The first gap of the optical superlattice −5 cos 2x + 4 cos 6x

An atom on the infinite line has H = −d²/dx² + V with V = −5 cos 2x + 4 cos 6x, of period π, in recoil units. Bound the gap between bands 1 and 2.

Bounds are rounded outwards (lower ones down, upper ones up). Percentages, and bounds on the gap for this V, come from the printed numbers.

V is even, so by Floquet theory gap n lies between the levels aₙ and bₙ that grow out of cos nx and sin nx. Here they are a₁ and b₁, of antiperiod π. Subdividing the period proves V ≥ v = −6.75, against −9 from the amplitudes alone.

a₁ is the lowest level among cos x, cos 3x, cos 5x, …, where
V cos x = −2.5 cos x − 2.5 cos 3x + 2 cos 5x + 2 cos 7x
V cos 3x = −2.5 cos x + 2 cos 3x − 2.5 cos 5x + 2 cos 9x
V cos 5x = 2 cos x − 2.5 cos 3x − 2.5 cos 7x + 2 cos 11x
Twice the mean of f(H − E)g, for f and g up to cos 5x, is the matrix

  [−1.5 − E, −2.5, 2]
  [−2.5, 11 − E, −2.5]
  [2, −2.5, 25 − E]

At E = −2.06 its pivots in Gaussian elimination (exact in sign) are 0.560, 1.90 and −1.84. As one is negative, min–max gives a₁ < −2.06. On the omitted waves H − E ≥ q² + v − E, where q ≥ 7 is the wave number. So the Schur complement is at least the matrix minus Σ uuᵀ/(q² + v − E), with u each wave's column of couplings. For the lower bound take E = −2.17:

omitted | u | denominator
cos 7x | (2, 0, −2.5) | 49 − 6.75 + 2.17 = 44.42
cos 9x | (0, 2, 0) | 81 − 6.75 + 2.17 = 76.42
cos 11x | (0, 0, 2) | 121 − 6.75 + 2.17 = 116.42

The entries that change are
(1, 1): 0.67 − 4/44.42 ≈ 0.57995
(1, 3): 2 + 5/44.42 ≈ 2.11256
(2, 2): 13.17 − 4/76.42 ≈ 13.11766
(3, 3): 27.17 − 6.25/44.42 − 4/116.42 ≈ 26.99494

The pivots become 0.580, 2.34 and 0.654. As none is negative, a₁ ≥ −2.17.

b₁ is the lowest level among sin x, sin 3x, sin 5x, …, where
V sin x = 2.5 sin x − 2.5 sin 3x − 2 sin 5x + 2 sin 7x
V sin 3x = −2.5 sin x − 2 sin 3x − 2.5 sin 5x + 2 sin 9x
V sin 5x = −2 sin x − 2.5 sin 3x − 2.5 sin 7x + 2 sin 11x
Up to sin 5x the matrix is

  [3.5 − E, −2.5, −2]
  [−2.5, 7 − E, −2.5]
  [−2, −2.5, 25 − E]

At E = 1.83 its pivots are 1.67, 1.43 and −0.370. As one is negative, b₁ < 1.83. For the lower bound take E = 1.76:

omitted | u | denominator
sin 7x | (2, 0, −2.5) | 49 − 6.75 − 1.76 = 40.49
sin 9x | (0, 2, 0) | 81 − 6.75 − 1.76 = 72.49
sin 11x | (0, 0, 2) | 121 − 6.75 − 1.76 = 112.49

The entries that change are
(1, 1): 1.74 − 4/40.49 ≈ 1.641210
(1, 3): −2 + 5/40.49 ≈ −1.876513
(2, 2): 5.24 − 4/72.49 ≈ 5.184820
(3, 3): 23.24 − 6.25/40.49 − 4/112.49 ≈ 23.050082

The pivots become 1.64, 1.38 and 0.0476. As none is negative, b₁ ≥ 1.76.

So 3.82 ≤ b₁ − a₁ ≤ 4. With other numbers of waves in each sector:

waves | a₁ | b₁ | uncertainty/gap | time
1 | [−3.0, −1.4] | [0.1, 3.6] | 130% | 2 ms
2 | [−2.19, −1.98] | [1.58, 2.20] | 21% | 5 ms
3 | [−2.17, −2.06] | [1.760, 1.825] | 4.5% | 3 ms
4 | [−2.1555, −2.1525] | [1.765, 1.782] | 0.51% | 2 ms
5 | [−2.15516, −2.15501] | [1.76691, 1.76763] | 0.022% | 2 ms
6 | [−2.155156, −2.155110] | [1.766954, 1.766977] | 0.0018% | 2 ms
7 | [−2.15515409, −2.15515339] | [1.7669545, 1.7669581] | 0.00011% | 2 ms

The gap therefore lies in [3.92210789, 3.92211219]. Against b₁ ≈ 1.76695, the upper bound from three waves, 1.82415, is 0.05720 too high and the lower one, 1.76071, is 0.00624 too low. Using the smallest denominator throughout would leave it 0.01721 too low. Aronszajn's projection of V − v on the same waves leaves it 0.00493 too low.

A band's Wannier function is centred on x = 0 if its two edges have the same parity, and on π/2 otherwise (Kohn, Zak). Certified with up to 24 waves, and rounded outwards:

band | bottom | top | centre
1 | a₀ ≥ −2.240 | a₁ ≤ −2.155 | 0
2 | b₁ ≥ 1.766 | b₂ ≤ 2.422 | 0
3 | a₂ ≥ 5.920 | b₃ ≤ 8.139 | π/2

Changing one amplitude:

amplitude of cos 6x | a₁ − b₁
−4 | [−5.13, −5.12]
0 | [−4.58, −4.57]
2 | [−4.26, −4.25]
4 | [−3.93, −3.92]
8 | [−3.25, −3.24]
12 | [−2.61, −2.60]